Frustrating spins 1 on an 8-site fragment of the face-centred cubic lattice

All 8 sites have spin s = 1. H = Σ J Sᵢ·Sⱼ over 13 bonds:
J = 1 on 1–3, 2–4, 2–6, 3–5, 3–7, 4–8, 5–8, 6–8
J = x on 1–5, 1–7, 3–8, 4–6, 5–7
As x rises from 0, bound the first point x* at which the ground state's total spin changes.

Bounds are rounded outwards (lower ones down, upper ones up), and the intercepts and slopes of the states' lines are rounded up. Percentages come from the printed bounds.

Write H = A + xB. For x ≤ 0, Lieb–Mattis applies to the sublattices {1,4,5,6,7} and {2,3,8}, of spins 5×1 = 5 and 3×1 = 3, so S = 2. Let E be the lowest energy with S = 2, and F that of the other 8 sectors. Certified diagonalization (<0.1 s) gives, at x = 0:
S | multiplets | energy ≥ | slope ⟨B⟩ ≤
0 | 91 | −9.313 | 0.641
1 | 232 | −10.141 | 3.116
2 | 280 | −10.739 | 4.471
3 | 238 | −9.326 | 4.377
4 | 154 | −7.029 | 4.489
5 | 76 | −4.126 | 4.620
The 3 sectors left out have energy ≥ −0.688.

Split B into solvable pieces, with S(…) summing spins:
  0.5 S(1,5,7)² ≥ 0
  S₃·S₈ ≥ −1×(1 + 1) = −2
  S₄·S₆ ≥ −1×(1 + 1) = −2
Subtract the squares' s(s+1) terms, 1.5×2 = 3. So B ≥ −2 − 2 − 3 = −7. By Weyl, F ≥ −10.141 − 7x while E's state at x = 0 gives E ≤ −10.738 + 4.471x, so x* ≥ 0.597/11.471 ≥ 0.0520.

E and F are concave, so they lie above their chords and below their states' lines ⟨A⟩ + x⟨B⟩. The spin holds while one of E's lines is under F's chords, and has changed once one of F's lines is under E's chords. A coarse scan first finds the spin changed at x = 0.5, so start there.
x = 0.5: E ≥ −8.756 with line −10.207 + 2.904x, and F ≥ −9.548 (S = 0) with line −8.926 − 1.241x.
  −10.738 + 4.471x minus F's chord is −0.597 at 0 and 1.0455 at 0.5, so x* ≥ 0.5×0.597/1.6425 ≥ 0.18.
  −8.926 − 1.241x minus E's chord is 1.813 at 0 and −0.7905 at 0.5, so x* ≤ 0.5×1.813/2.6035 ≤ 0.35.
x = 0.3: E ≥ −9.46 with line −10.646 + 3.957x, and F ≥ −9.463 (S = 1) with line −9.878 + 1.388x.
  −10.646 + 3.957x minus F's chord is −0.505 at 0 and 0.0041 at 0.3, so x* ≥ 0.3×0.505/0.5091 ≥ 0.2975.
  −9.878 + 1.388x minus E's chord is 0.861 at 0 and −0.0016 at 0.3, so x* ≤ 0.3×0.861/0.8626 ≤ 0.2995.
x = 0.299: E ≥ −9.4637 with line −10.6473 + 3.9591x, and F ≥ −9.4635 (S = 1) with line −9.8799 + 1.3928x.
  [0, 0.299] is safe: at worst, at 0.299, −9.46352 < −9.46350.
  −10.6473 + 3.9591x minus F's chord is −0.0000291 at 0.299 and 0.00343 at 0.3, so x* ≥ 0.299 + 0.001×0.0000291/0.0034591 ≥ 0.2990.
  −9.8799 + 1.3928x minus E's chord is 0.0002472 at 0.299 and −0.00206 at 0.3, so x* ≤ 0.299 + 0.001×0.0002472/0.0023072 ≤ 0.2992.

So 0.2990 ≤ x* ≤ 0.2992. The width is 0.067% of the lower end, and Weyl's bound reached 17% of that end. To first order in x, S = 0 would cross at (−9.313 + 10.739)/(4.471 − 0.641) ≈ 0.372. Classical spins start to cant near 0.250. Further diagonalization finds a ground state with S = 1 at x = 0.3; S = 0 at x = 0.5, 1, 1.5 and 2; S = 1 at x = 3, 5 and 10.